Quantum free energy of a three-particle Fermi–Pasta–Ulam chain at T = 1/2

With ħ and Boltzmann's constant 1, H = (p_x² + p_y² + p_z²)/2 + V on the whole of space, and V = (1/2)x² − (1/2)xy + (1/2)y² − (1/2)yz + (1/2)z² + (1/8)x⁴ + (1/8)(x − y)⁴ + (1/8)(y − z)⁴ + (1/8)z⁴. Bound F = −T ln Z, where Z = tr e^(−H/T).

Bounds are rounded outwards (lower ones down, upper ones up), and the gaps between them come from the printed numbers, unless stated otherwise.

Expanded, V = (1/4)x⁴ − (1/2)x³y + (3/4)x²y² − (1/2)xy³ + (1/4)y⁴ − (1/2)y³z + (3/4)y²z² − (1/2)yz³ + (1/4)z⁴ + (1/2)x² − (1/2)xy + (1/2)y² − (1/2)yz + (1/2)z².

Take a Gaussian state centred at 0 with covariances [4/9, 2/9, 1/9; 2/9, 5/9, 2/9; 1/9, 2/9, 4/9] in position and [5/6, −1/6, 0; −1/6, 5/6, −1/6; 0, −1/6, 5/6] in momentum. By Wick, ⟨x⁴⟩ = 16/27, ⟨x³y⟩ = 8/27, ⟨x²y²⟩ = 28/81, ⟨xy³⟩ = 10/27, ⟨y⁴⟩ = 25/27, ⟨y³z⟩ = 10/27, ⟨y²z²⟩ = 28/81, ⟨yz³⟩ = 8/27, ⟨z⁴⟩ = 16/27, ⟨x²⟩ = 4/9, ⟨xy⟩ = 2/9, ⟨y²⟩ = 5/9, ⟨yz⟩ = 2/9 and ⟨z²⟩ = 4/9, so ⟨H⟩ = 5/4 + 4/27 − 4/27 + 7/27 − 5/27 + 25/108 − 5/27 + 7/27 − 4/27 + 4/27 + 2/9 − 1/9 + 5/18 − 1/9 + 2/9 = 115/54. The covariances' product has eigenvalues (n + ½)² = (21 − 5√2)/54, 5/18, (21 + 5√2)/54, and those Bose occupations give the entropy S = Σ[(n + 1)ln(n + 1) − n ln n] ≈ 0.7485. Any state has ⟨H⟩ − TS ≥ F (Gibbs–Bogoliubov), so F ≤ 1.7554.

Oscillator states |n,m,l⟩ of frequencies 5/3, 5/3 and 5/3 have ⟨H⟩ = (27/200)n² + (27/100)nm + (27/200)m² + (27/100)ml + (27/200)l² + (421/300)n + (923/600)m + (421/300)l + 163/80, whose lowest values are 2.038, 3.576, 3.576, 3.711, 5.114, 5.384, 5.384. By Peierls's inequality their Boltzmann factors sum to at most Z, so all those with n, m, l ≤ 9 together give F ≤ 1.9743.

From below, V = (5/6)x² − (5/6)xy + (5/6)y² − (5/6)yz + (5/6)z² − 2/9 + P with P = (1/8)(x² − 2/3)² + (1/8)(x² − 2xy + y² − 2/3)² + (1/8)(y² − 2yz + z² − 2/3)² + (1/8)(z² − 2/3)² ≥ 0. Dropping P lowers every level, and leaves a harmonic well with floor −2/9, Hessian [5/3, −5/6, 0; −5/6, 5/3, −5/6; 0, −5/6, 5/3] and ω² = (10 − 5√2)/6, 5/3, (10 + 5√2)/6. The floor plus Σ T ln(2 sinh(ω/2T)), about −0.2222 + 0.2073 + 0.6062 + 0.8259, gives F ≥ 1.4172.

Another split, picked for its gap in a larger basis, is V = (7/4)x² − (7/4)xy + (7/4)y² − (7/4)yz + (7/4)z² − 25/8 + P with P = (1/8)(x² − 5/2)² + (1/8)(x² − 2xy + y² − 5/2)² + (1/8)(y² − 2yz + z² − 5/2)² + (1/8)(z² − 5/2)². Now keep P, and let Π project on the harmonic well's states of few quanta. The levels of ΠHΠ bound F from above. Replacing P by the smaller PΠ(ΠPΠ)⁻¹ΠP (Bazley–Fox) bounds it from below, and changes only finitely many harmonic levels, so the rest sum exactly. Gaps are relative to the estimated mean energy above V's minimum, Δ ≈ 2.18.
quanta | states | F ≥ | F ≤ | gap/Δ | time
1 | 4 | 1.159 | 1.818 | 30% | <0.01 s
2 | 10 | 1.603 | 1.758 | 7.1% | <0.01 s
3 | 20 | 1.713 | 1.746 | 1.5% | 0.01 s
4 | 35 | 1.7325 | 1.7394 | 0.32% | 0.02 s
6 | 84 | 1.73627 | 1.73671 | 0.020% | 0.07 s
8 | 165 | 1.736431 | 1.736477 | 0.0021% | 0.3 s
11 | 364 | 1.7364444 | 1.7364459 | 6.9×10⁻⁵% | 1 s
14 | 680 | 1.7364447 | 1.7364449 | 9.2×10⁻⁶% | 4 s
With 35 states the first levels lie in [1.8792, 1.8795], [2.66, 2.69], [3.38, 3.41], [3.51, 3.54], [3.90, 3.94], [4.25, 4.34], [4.31, 4.48]. With the first split, 84 states would leave an unrounded gap of 0.10% of Δ. That split's harmonic bound beats the first row's lower bound.

These are the bounds on F over a range of temperatures, with each simple method's parameters chosen anew.
T | harmonic: F ≥ | 680 states | Gaussian: F ≤ | Peierls: F ≤
1 | 0.437 | [0.961, 0.962] | 1.011 | 1.406
1/2 | 1.417 | [1.736, 1.737] | 1.756 | 1.975
1/4 | 1.604 | [1.868, 1.869] | 1.883 | 2.034
1/8 | 1.626 | [1.879, 1.880] | 1.892 | 2.035